Exact dimer ground states of a spin-½ chain with two dimers per cell

Each cell n ∈ ℤ has spins aₙ, bₙ, cₙ and dₙ of length ½ (ħ = 1), in that order. With Tₙ = aₙ + bₙ and Uₙ = cₙ + dₙ,

H = D + λV, D = Σₙ [0.5 Tₙ² + 0.5 Uₙ²], V = Σₙ [bₙ·Tₙ₊₁ + aₙ₊₁·Tₙ − bₙ·Uₙ + aₙ₊₁·Uₙ].

Singlets on these dimers have energy 0. Bracket the range −λ₋ ≤ λ ≤ λ₊ in which no state is lower.

Bounds are rounded outwards (lower ones down, upper ones up). Percentages come from the printed bounds.

If C is a spin, or a sum of spins, outside a dimer of total spin T, and has length at most ℓ, then −r T²/2 ≤ C·T ≤ ℓ T²/2, with r = 1 for ℓ = ½ and ℓ + 1 otherwise, the triplet being the worst case. H ≥ 0 as long as each dimer's term in D pays for its terms in λV.

For λ > 0, the terms of V, grouped by dimer, obey (bₙ₋₁ + aₙ₊₁)·Tₙ ≥ −2 Tₙ²/2 and aₙ₊₁·Uₙ − bₙ·Uₙ ≥ −(1 + 1/2) Uₙ²/2, so λ₊ ≥ 1/2.

Any state with ⟨λV⟩ < 0 wins once |λ| > ⟨D⟩/|⟨V⟩|. As a product state that repeats every cell, couple b₁ with a₂ to a singlet, so that ⟨b₁·a₂⟩ = −3/4; likewise c₁ with d₁. Per cell this has ⟨D⟩ = 3/4 and ⟨V⟩ = −3/2, so λ₊ ≤ 1/2. So λ₊ = 1/2 exactly.

For λ < 0, the terms of −V, grouped by dimer, obey −(bₙ₋₁ + aₙ₊₁)·Tₙ ≥ −Tₙ²/2 and bₙ·Uₙ − aₙ₊₁·Uₙ ≥ −(1 + 1/2) Uₙ²/2, so λ₋ ≥ 2/3. H is also the sum of the translates of

(1/3) T₁² + (1/6) T₂² + 0.5 U₁² + λ[b₁·T₂ + a₂·T₁ − b₁·U₁ + a₂·U₁],

which on a₁…b₂ first turns negative at |λ| = 1.6667 for total spin 0, 0.9201 for 1, 1.0000 for 2 and 2.0000 for 3, so λ₋ ≥ 0.92.

As a product state that repeats every cell, couple c₁ with d₁ to a singlet, so that ⟨c₁·d₁⟩ = −3/4; point a₁, b₁ up. Per cell this has ⟨D⟩ = 1 and ⟨V⟩ = 1, so λ₋ ≤ 1. Sharing each term among its copies in a cluster, equally or optimally, gives these lower bounds on λ₋:

best cluster tried of each length | equal shares | optimized | short of 1 by | time
a₁…b₂ | 0.903 | 0.920 | 8.0% | 0.02 s
a₁…c₂ | 0.903 | 0.920 | 8.0% | 0.03 s
b₁…a₃ | 0.834 | 0.937 | 6.3% | 0.04 s
a₁…a₃ | 0.852 | 0.970 | 3.0% | 0.08 s
a₁…b₃ | 0.927 | 0.972 | 2.8% | 0.2 s
a₁…c₃ | 0.927 | 0.972 | 2.8% | 0.5 s
a₁…d₃ | 0.879 | 0.979 | 2.1% | 4 s

So 0.979 ≤ λ₋ ≤ 1. The lower bound comes from the row a₁…d₃, by a separate certificate that is not printed.